Two-orbital bosons with pair exchange on the honeycomb bilayer at filling 1

Each site of the infinite honeycomb bilayer (one layer directly above the other) holds any number of bosons a and b, with n = n_a + n_b. A site has 3 in-plane bonds and 1 interlayer bond.
H = −Σ_in-plane K_ij − 2 Σ_interlayer K_ij + Σ u_i, with K_ij = a_i†a_j + b_i†b_j + h.c. and u = 12n(n − 1) − 4(a†² + b†²)(a² + b²).
Bound e, the lowest energy per site at mean density ⟨n⟩ = 1.

Bounds and percentage ranges are rounded outwards (lower ends down, upper ends up). Gaps and other percentages come from the printed numbers.

Anderson's bound writes H as a sum of overlapping cluster Hamiltonians h, each at least its lowest level. Single bonds need no chemical potential here. Each h conserves N = Σ n, so small N can be diagonalized (levels at or near the minimum are rounded down, to certified floors). For the tail of large N, h is bounded by a sum of one-site floors, since ±K_ij ≤ n_i + n_j, and (a†² + b†²)(a² + b²) ≤ n² gives u ≥ −12n + 8n².
An in-plane bond has h = −K₁₂ + 0.2(u₁ + u₂). On |b, b⟩, |a, b⟩, |a, a⟩, |b², 0⟩, |ab, 0⟩, |a², 0⟩ (symmetrized) it is [0, 0, 0, −2, 0, 0; 0, 0, 0, 0, −2, 0; 0, 0, 0, 0, 0, −2; −2, 0, 0, 3.2, 0, −1.6; 0, −2, 0, 0, 4.8, 0; 0, 0, −2, −1.6, 0, 3.2]. For N = 0…3 the lowest levels are 0, −1, −1.3541, −0.165. For whole n the floor is 1.6n² − 3.4n ≥ 2n − 4.4 on each end, so h ≥ 2N − 8.8, which is at least −0.8 from N = 4 on.
An interlayer bond has 2 times the h of an in-plane bond.
So e ≥ 3/2 × (−1.3541) + 1/2 × (−2.7082) ≥ −3.386.

For the star of bonds around a site, let h be 0.59u − 1.56n at the centre, plus the mean of 0.23u − 0.21n − 1.5K over its 3 in-plane neighbours, plus 0.18u − 0.31n − K for its interlayer neighbour. For N = 0…8 the lowest levels are 0, −2.371, −3.466, −3.881, −4.164, −4.1678, −3.962, −3.463, −2.823, and none is below −1.626 from there to N = 12. For whole n the floor is 4.72n² − 11.14n ≥ 3n − 9.42 on the centre, (46/75)n² − 1.49n ≥ 3n − 611/75 on each of 3 tips and 1.44n² − 3.47n ≥ 3n − 7.18 on one tip, so h ≥ 3N − 41.04, which is at least −2.04 from N = 13 on. The stars add up to H with u replaced by u − 2.08n, so e ≥ 2.08 − 4.1678 ≥ −2.088.

Trial states bound e from above. The best Gutzwiller product of one-site states that was found has probabilities P(0), P(1), … ≈ 0.175, 0.655, 0.165, 0.005, <0.001, … with a condensate amplitude of 0.81. From its unrounded amplitudes, on-site energy 1.819 and hopping −3.241 give e ≤ −1.422. Products of clusters of 2 sites, holding all the interlayer bonds, give −1.555.

In the table, a cluster's bonds first have equal weights within a class, each with its share of its ends. Then each u, n and bond gets its own weight. The chemical potential is optimized for every entry. Sectors up to the listed N (lower for a row's smaller clusters) are certified one by one, on symmetric states, which hold the lowest level by Perron–Frobenius. Gaps from the reweighted bounds to −1.555 are relative to T = 3.30, the size of the hopping energy in the cluster product.
clusters | sites | N ≤ | states in the largest sector | e ≥ (equal) | e ≥ (reweighted) | gap | seconds
bonds | 2, 2 | 18 | 670 | −3.386 | −3.386 | 55% | 0.6
pairs of adjacent bonds of one class + interlayer bonds | 3, 2 | 7 | 416 | −2.872 | −2.851 | 39% | 0.2
4-rings | 4 | 8 | 1635 | −2.386 | −2.386 | 25% | 0.1
stars | 5 | 12 | 58732 | −2.104 | −2.088 | 16% | 24

Once averaged over the lattice's symmetries, a state has the same ⟨n⟩, ⟨u⟩ and ⟨K⟩ throughout each class, and reweighting exploits that. The optimum of the equally weighted stars has these uncertified averages:
part | averages | its best share of the class's u or K
α: 1 site of degree 4 | ⟨n⟩ = 1.00, ⟨u⟩ = 1.71 | 0.59
β: 3 sites of degree 1 | ⟨n⟩ = 1.00, ⟨u⟩ = 1.33 | 0.23
γ: 1 site of degree 1 | ⟨n⟩ = 1.01, ⟨u⟩ = 1.56 | 0.18
3 in-plane bonds α–β | ⟨K⟩ = 1.38 | 1.00
1 interlayer bond α–γ | ⟨K⟩ = 1.60 | 1.00
After reweighting, ⟨u⟩ = 1.60 on sites, ⟨K⟩ = 1.41 on in-plane bonds and ⟨K⟩ = 1.58 on interlayer bonds. Leaving the weights of n or of u unoptimized gives −2.091 or −2.104. With all weights free, also making equivalent sites agree on every P(n) up to n = 4 gives −2.081. At the reweighted optimum (−2.088) the 5-site cluster has N = 5, and P(n) ≈ 0.166, 0.672, 0.159, 0.003, <0.001, … on a site of degree 4, against 0.171, 0.662, 0.163, 0.004, <0.001, … in the cluster product. Thus −2.081 ≤ e ≤ −1.555, and the Gutzwiller bound is too high by 4.0% to 20% of T.

With the hopping scaled by s, using reweighted 4-rings:
s | e ≥ | Gutzwiller e ≤
1/4 | −0.174 | 0.000
1/2 | −0.689 | −0.120
3/4 | −1.463 | −0.674
5/4 | −3.392 | −2.278
3/2 | −4.448 | −3.207
2 | −6.656 | −5.213
As e is concave in s, the true hopping energy at s = 1 is at least (−6.656 + 1.555)/1 = −5.101 and at most (−1.555 + 0.174)/0.75 < −1.841.